Rydberg blockade on a 21-site patch of the maple-leaf lattice, at detuning Δ = 1

21 atoms sit on a triangular grid of spacing 1 (dots are empty):
   .   .   .   1   .
 .   2   3   4   5
   .   6   7   8   .
 .   9   .  10  11
  12  13  14  15  16
17  18  19  20   .
   .   .  21   .   .
A radius of 1.3 blockades 40 pairs. No such pair may be doubly excited. In units of half the Rabi frequency, H = −Σ σˣᵢ − Δk on the allowed configurations, where k counts excited atoms and Δ = 1. Bound the lowest energy E₀.

Bounds, including those on Hψ/ψ, ⟨k⟩ and the cliques' levels, are rounded outwards (lower ones down, upper ones up). Widths come from the printed bounds.

Keeping the blockade only inside the cliques {1,4,5}, {2,3,6}, {7,8,10}, {9}, {11,15,16}, {12,17,18}, {13,14,19}, {20,21} enlarges the space, which can only lower the energy. Each clique is then a superatom whose drive grows as √size, with lowest level −(1 + √(1 + 4×3))/2 > −2.303, −(1 + √(1 + 4×2))/2 = −2 and −(1 + √(1 + 4×1))/2 > −1.619, so E₀ ≥ −6×2.303 − 2 − 1.619 = −17.437.

Off-diagonal elements are ≤ 0, so E₀ ≥ min Hψ/ψ for any ψ > 0 (Barta). The N(k) configurations with k excitations leave at most F(k) atoms free to be excited. Take ψ = 0.83ᵏ. Then Hψ/ψ (last column) is lowest for an excited set that leaves the most free:
k | N | such a set | its free atoms | F | −k/0.83 − k − 0.83F ≥
0 | 1 | {} | {1…21} | 21 | −17.43
1 | 21 | {1} | {2,3,6…21} | 18 | −17.15
2 | 170 | {1,2} | {7…21} | 15 | −16.86
3 | 678 | {2,9,17} | {1,4,5,7,8,10,11,14,15,16,19,20,21} | 13 | −17.41
4 | 1420 | {1,2,9,17} | {7,8,10,11,14,15,16,19,20,21} | 10 | −17.12
5 | 1546 | {1,2,7,9,17} | {11,14,15,16,19,20,21} | 7 | −16.84
6 | 818 | {2,9,14,16,17,21} | {1,4,5,7,8} | 5 | −17.38
7 | 187 | {1,2,7,9,11,14,21} | {17,18} | 2 | −17.1
8 | 12 | {1,2,7,9,11,14,17,21} | {} | 0 | −17.64
So this ψ gives E₀ ≥ −17.64. From above, ψ = 0.85ᵏ weights the rows by N×0.7225ᵏ ≈ 1, 15.2, 88.7, 256, 387, 304, 116, 19.2, 0.891. The unrounded weights give ⟨k⟩ ≥ 4.097, so E₀ ≤ −(1 + 2/0.85)⟨k⟩ ≤ −13.73.

Now let ψ be any function of k. Barta gives E₀ ≥ −17.13 if every ratio r(k) = ψ(k+1)/ψ(k) has F(k)r(k) ≤ 17.13 − k − k/r(k−1). Rounding each down:
  r(0) = 17.13/21 → 0.8157
  r(1) = (17.13 − 1 − 1/0.8157)/18 → 0.828
  r(2) = (17.13 − 2 − 2/0.828)/15 → 0.8476
  r(3) = (17.13 − 3 − 3/0.8476)/13 → 0.8146
  r(4) = (17.13 − 4 − 4/0.8146)/10 → 0.8219
  r(5) = (17.13 − 5 − 5/0.8219)/7 → 0.8637
  r(6) = (17.13 − 6 − 6/0.8637)/5 → 0.8366
  r(7) = (17.13 − 7 − 7/0.8366)/2 → 0.8813
and finally 17.13 − 8 − 8/0.8813 ≈ 0.053 ≥ 0. This is a tridiagonal eigenproblem with squared off-diagonals (k+1)F(k) = 21, 36, 45, 52, 50, 42, 35, 16. Rayleigh's upper bound replaces F(k) by its mean (k+1)N(k+1)/N(k), giving 21, 2²×170/21 ≈ 32.4, 3²×678/170 ≈ 35.9, 4²×1420/678 ≈ 33.5, 5²×1546/1420 ≈ 27.2, 6²×818/1546 ≈ 19.0, 7²×187/818 ≈ 11.2, 8²×12/187 ≈ 4.11.

Barta's and Rayleigh's bounds, each optimized separately, with parameters counted after symmetry and widths relative to the 6.6253 that driving provably gains below −8:
  ψ(k), from the two tridiagonal eigenvalues (8 parameters): [−17.1284, −13.7996], 50%
  a factor per excited atom (21 parameters, 0.1 s): [−16.5911, −14.5542], 31%
  × a function of k (28 parameters, 0.2 s): [−15.9758, −14.5626], 21%
  × a factor per free atom (44 parameters, 1 s): [−15.0351, −14.6163], 6.3%
  × pair factors at distance 2 in the blockade graph (89 parameters, 9 s): [−14.8541, −14.6195], 3.5%
  eigenvector (all 4853 configurations): [−14.6254, −14.6253]

Eigenvectors also give E₀ ≥ −13.4529 at Δ = 0.75 and −15.9247 at 1.25. By concavity in Δ, the ground state's ⟨k⟩ lies between 4(14.6253 − 13.4529) = 4.6896 and 4(15.9247 − 14.6253) = 5.1976.